The Hartree–Fock weight in NH₂Br, from energy moments

NH₂Br has the mirror plane yz, with z pointing from N to Br and the NH₂ bisector tilted by ω from −z towards +y. It has N–H = 1.03 Å, N–Br = 1.92 Å, ∠HNH = 105° and ω = 68°. Ĥ is the Coulomb Hamiltonian of 8 electrons (36 more are frozen) in 8 orbitals: 14a′² 15a′² 6a″² 16a′² of Hartree–Fock (RHF) in cc-pVDZ, and the span of their 4 most occupied MP2 natural virtuals. Its rounded integrals define a finite-basis problem, not the continuum one. Energies are in mEh, with totals counted from E(RHF) = −2627.960 Eh. The Fock levels are 14a′ −569 (57% on N), 15a′ −494 (53% on N), 6a″ −414 (96% on Br), 16a′ −387 (74% on Br), 17a′ 211, 7a″ 771, 18a′ 773 and 19a′ 796. Percentages are uncertified weights of orbitals on sets of like atoms and, below, of vectors in excitations i → a of the RHF determinant (only the largest are listed).

ψ is the lowest of 924 ¹A′ states (in Cs), with energy E₀. Bound w = |⟨Φ|ψ⟩|², for the RHF determinant Φ, from its Lanczos coefficients a_k (diagonal) and b_k, which encode its energy moments, and a sharp floor under the second level. Bounds are rounded outwards. Widths are taken from the printed bounds; other table entries, intermediate steps and diagnostics use unrounded values.

As exceptions, (V/D)², the share of the variance and the share of the slack come from the printed numbers.

The second ¹A′ level (88% 16a′ → 17a′), rounded down, is β = 194. A verified Cholesky factorization of Ĥ − β plus a rank-one term proves that only ψ lies below it (this step needs the whole matrix, and is not timed below). So w is Φ's whole weight below 194. These are the heaviest excitations in ψ, each with the norm V and mean energy D of its part of ĤΦ, and the first-order weight (V/D)² (all uncertified):
excitation | coupling V | energy D | (V/D)² | weight in ψ
15a′² → 17a′² | 81 | 783 | 0.011 | 0.0070
14a′ 15a′ → 17a′² | 78 | 835 | 0.0087 | 0.0059
14a′² → 17a′² | 73 | 902 | 0.0065 | 0.0039
6a″ 16a′ → 7a″ 18a′ | 124 | 1848 | 0.0045 | 0.0034
14a′ 16a′ → 17a′ 19a′ | 95 | 1393 | 0.0047 | 0.0025

Their V² make up 40% of the variance, b₁² = 327.03². With a₁ = 0, Cantelli's inequality gives w ≥ 194²/(194² + 327.03²) ≈ 0.260. Next, a₂ = 1767.46, so the Ritz values are 883.73 ∓ √(883.73² + 327.03²) = −58.57 and 1826.03. As E₀ is below the first, averaging (Ĥ − 1826.03)² in Φ gives w ≤ (327.03² + 1826.03²)/1884.60² ≈ 0.969 (Gauss). For the other side, the pivots of the Lanczos matrix minus β start from d₁ = −194, with d₂ = 1767.46 − 194 + 327.03²/194 = 2124.7. Closing the chain with a* = β + b₂²/d₂ = 194 + 578.55²/2124.7 = 351.5 makes β an eigenvalue, with the levels −95.9, 194 and 2020.9 (Gauss–Radau) and the lowest eigenvector (1, −0.2932, 0.3792). No spectrum with these moments has less weight below β (Chebyshev–Markov–Stieltjes), so w ≥ 1/(1 + 0.2932² + 0.3792²) ≈ 0.813.

Repeating this for 10 steps (4 ms to find a_k and b_k), the lowest levels also enclose E₀ (Lehmann, Ritz). The last column uses the uncertified w = 0.95684:
k | a_k | b_k | d_k | a* | E₀ ≥ | E₀ ≤ | w ≥ | w ≤ | width/(1 − w)
1 | 0 | 327 | −194 | −357 | −551.3 | 0 | 0.260 | 1 | 17
2 | 1767 | 579 | 2125 | 352 | −95.9 | −58.5 | 0.813 | 0.969 | 3.6
3 | 2361 | 1223 | 2009 | 939 | −71.9 | −63.1 | 0.915 | 0.963 | 1.1
4 | 2720 | 1145 | 1782 | 930 | −67.0 | −64.6 | 0.943 | 0.959 | 0.37
5 | 3878 | 1486 | 2948 | 943 | −65.41 | −64.89 | 0.9536 | 0.9575 | 0.090
6 | 3346 | 1781 | 2403 | 1515 | −65.14 | −64.96 | 0.9557 | 0.9572 | 0.035
7 | 4312 | 1965 | 2798 | 1574 | −65.047 | −64.983 | 0.95646 | 0.95704 | 0.013
8 | 3612 | 1660 | 2038 | 1547 | −65.020 | −64.994 | 0.95671 | 0.95697 | 0.0060
9 | 2741 | 1452 | 1195 | 1959 | −65.015 | −65.002 | 0.95677 | 0.95691 | 0.0032
10 | 3829 | 1685 | 1870 | 1713 | −65.0110 | −65.0057 | 0.956804 | 0.956873 | 0.0016

At k = 3, 87% of the slack is in the lower bound, whose spectrum puts 0.053 at 194. The true second level has 0.00016, and the heaviest excited levels have 0.0025 at 810 (78% 14a′ 15a′ → 17a′²), 0.0056 at 886 (48% 14a′² → 17a′²) and 0.0019 at 1936 (9.2% 14a′ 15a′ → 18a′ 19a′), uncertified. Lowering β to 64 or −13 would leave w ≥ 0.814 or 0.459. Knowing E₀ = −65.01 would give Eckart's w ≥ 194/259.01 ≈ 0.749, and Gordon's w ≤ 1/(1 + (65.01/327.03)²) ≈ 0.962, and then [0.938, 0.959] at k = 2, [0.9518, 0.9572] at k = 3 and [0.9558, 0.9570] at k = 4.

Varying N–Br, with new orbitals each time:
N–Br | b₁ | a₂ | b₂ | β | w ≥ (Cantelli) | w at k = 2 | w later | heaviest excitation
1.70 Å | 323 | 1868 | 519 | 286 | 0.438 | [0.900, 0.973] | [0.9628, 0.9674] at k = 4 | 0.32% 6a″ 16a′ → 7a″ 18a′
1.92 Å | 327 | 1767 | 579 | 194 | 0.260 | [0.813, 0.969] | [0.9536, 0.9575] at k = 5 | 0.70% 15a′² → 17a′²
2.20 Å | 325 | 1656 | 668 | 96 | 0.080 | [0.572, 0.966] | [0.9294, 0.9319] at k = 8 | 2.8% 15a′² → 17a′²
2.60 Å | 318 | 1562 | 764 | −8 | none | [0.094, 0.964] | [0.8512, 0.8548] at k = 12 | 5.0% 15a′ 16a′ → 17a′²
3.10 Å | 316 | 1516 | 824 | −91 | none | [0, 0.962] | [0.6950, 0.6989] at k = 18 | 23% 16a′² → 17a′²

So w falls at each step from 1.70 Å to 3.10 Å.